A four-state model of the dipole moment μ_z of HOB, bounded by hand

HOB is linear, in the order H–O–B along z. It has O–H = 0.96 Å and O–B = 1.28 Å. Take the Coulomb Hamiltonian Ĥ of 8 electrons (6 more are frozen) in 8 orbitals: 4σ² 1π⁴ 5σ² of Hartree–Fock (RHF) in cc-pVDZ, and the span of their 4 most occupied MP2 natural virtuals. A is the dipole moment μ_z, Σqz over all charges q, about the centre of nuclear charge (in D).

Keep only the RHF determinant Φ and the normalized parts 1π² → 2π² of ĤΦ, 1π → 2π of AΦ and 4σ 1π → 2π 7σ of ĤΦ. In that order, rounding defines a finite model. With rows separated by semicolons, the energy above Φ's, in 0.01 Eh, is
H = [0, 26, 0, 26; 26, 182, −23, 29; 0, −23, 96, −10; 26, 29, −10, 248],
and A = −3.928 + 0.1B, with
B = [0, 0, 28, 0; 0, −70, 34, 0; 28, 34, −35, 4; 0, 0, 4, −60].
Enclose ⟨B⟩ in the lowest eigenvector ψ of H, whose eigenvalue is E₀. Bounds are rounded outwards.

The bounds on s² and 2sΔ, and the second proof's energy U, are rounded up before they are used. Widths and the percentage come from the printed numbers.

Without its first row and column, H has Gershgorin discs that start at 182 − 23 − 29 = 130, 96 − 23 − 10 = 63 and 248 − 29 − 10 = 209. By interlacing, its second eigenvalue is at least β = 63. The discs of B give −104 ≤ B ≤ 31. A trial vector with mean energy U and variance σ² is within an angle of ψ whose sine s obeys s² ≤ σ²/(σ² + (β − U)²). If B has mean b and variance Δ² in it, splitting ψ along and across it gives b − 2sΔ − s²(b + 104) ≤ ⟨B⟩ ≤ b + 2sΔ + s²(31 − b).

Φ itself has U = b = 0, σ² = 26² + 26² = 1352 and Δ² = 28² = 784. So s² ≤ 1352/(1352 + 63²) ≈ 0.255, 2sΔ ≤ 28.3, and ⟨B⟩ lies in [−55, 37].

First-order perturbation theory gives (1, −26/182, 0/96, −26/248), and 20 times that rounds to v = (20, −3, 0, −2). Then v·v = 413, Hv = (−130, −84, 89, −63) and Bv = (0, 210, 450, 120), so U = −2222/413 ≈ −5.3801, σ² = 35846/413 − U² ≈ 57.848, b = −870/413 ≈ −2.107 and Δ² = 261000/413 − b² ≈ 627.5. So s² ≤ 57.848/(57.848 + 68.38²) ≈ 0.0123, 2sΔ ≤ 5.56, and ⟨B⟩ lies in [−9, 4].

Correcting each entry but the first by its residual over H_ii − U gives (20, −3 + 100.1/187.4, −89/101.4, −2 + 73.8/253.4), and 5 times that rounds to v = (100, −12, −4, −9). Then v·v = 10241, Hv = (−546, 247, −18, 60) and Bv = (−112, 704, 2496, 524), so U = −58032/10241 ≈ −5.66663, σ² = 363049/10241 − U² ≈ 3.3398, b = −34348/10241 ≈ −3.354 and Δ² = 7012752/10241 − b² ≈ 673.5. So s² ≤ 3.3398/(3.3398 + 68.667²) ≈ 0.000708, 2sΔ ≤ 1.39, and ⟨B⟩ lies in [−4.9, −1.9].

A second proof needs no gap. If H + λB − L is positive, its mean in ψ gives λ⟨B⟩ ≥ L − E₀ ≥ L − U, with U = −5.666 from the last v. Each L is just under the lowest eigenvalue of H + λB, found numerically, at the best of 12 round λ of each sign. For λ = 0.05 and L = −5.871 that matrix is [5.871, 26, 1.4, 26; 26, 184.371, −21.3, 29; 1.4, −21.3, 100.121, −9.8; 26, 29, −9.8, 250.871]. Eliminating from the last row up, exactly but shown rounded, leaves [3.1764, 22.9945, 2.4157; 22.9945, 181.0187, −20.1671; 2.4157, −20.1671, 99.7382], then [3.1179, 23.4829; 23.4829, 176.9409], and finally 3.1179 − 23.4829²/176.9409 ≈ 0.001. All pivots are positive, so ⟨B⟩ ≥ (−5.871 + 5.666)/0.05 = −4.1.

For λ = −0.05 and L = −5.532 that matrix is [5.532, 26, −1.4, 26; 26, 191.032, −24.7, 29; −1.4, −24.7, 103.282, −10.2; 26, 29, −10.2, 256.532]. Eliminating from the last row up, exactly but shown rounded, leaves [2.8969, 23.0608, −0.3662; 23.0608, 187.7537, −23.5469; −0.3662, −23.5469, 102.8764], then [2.8955, 22.977; 22.977, 182.3641], and finally 2.8955 − 22.977²/182.3641 ≈ 0.0006. All pivots are positive, so ⟨B⟩ ≤ (−5.532 + 5.666)/(−0.05) = −2.68.

The second proof's interval is 2.1 times narrower than the first proof's best. Together they put ⟨B⟩ in [−4.1, −2.68], and this model's ⟨A⟩ in [−4.338, −4.196] D. Diagonalization (uncertified) gives E₀ = −5.684, a second eigenvalue of 90.6 against β = 63, and ⟨B⟩ = −3.380, of whose size the width is 42%. With all ¹A₁ states of these orbitals, ⟨A⟩ would be −4.15; the bounds cover neither the truncation nor the rounding.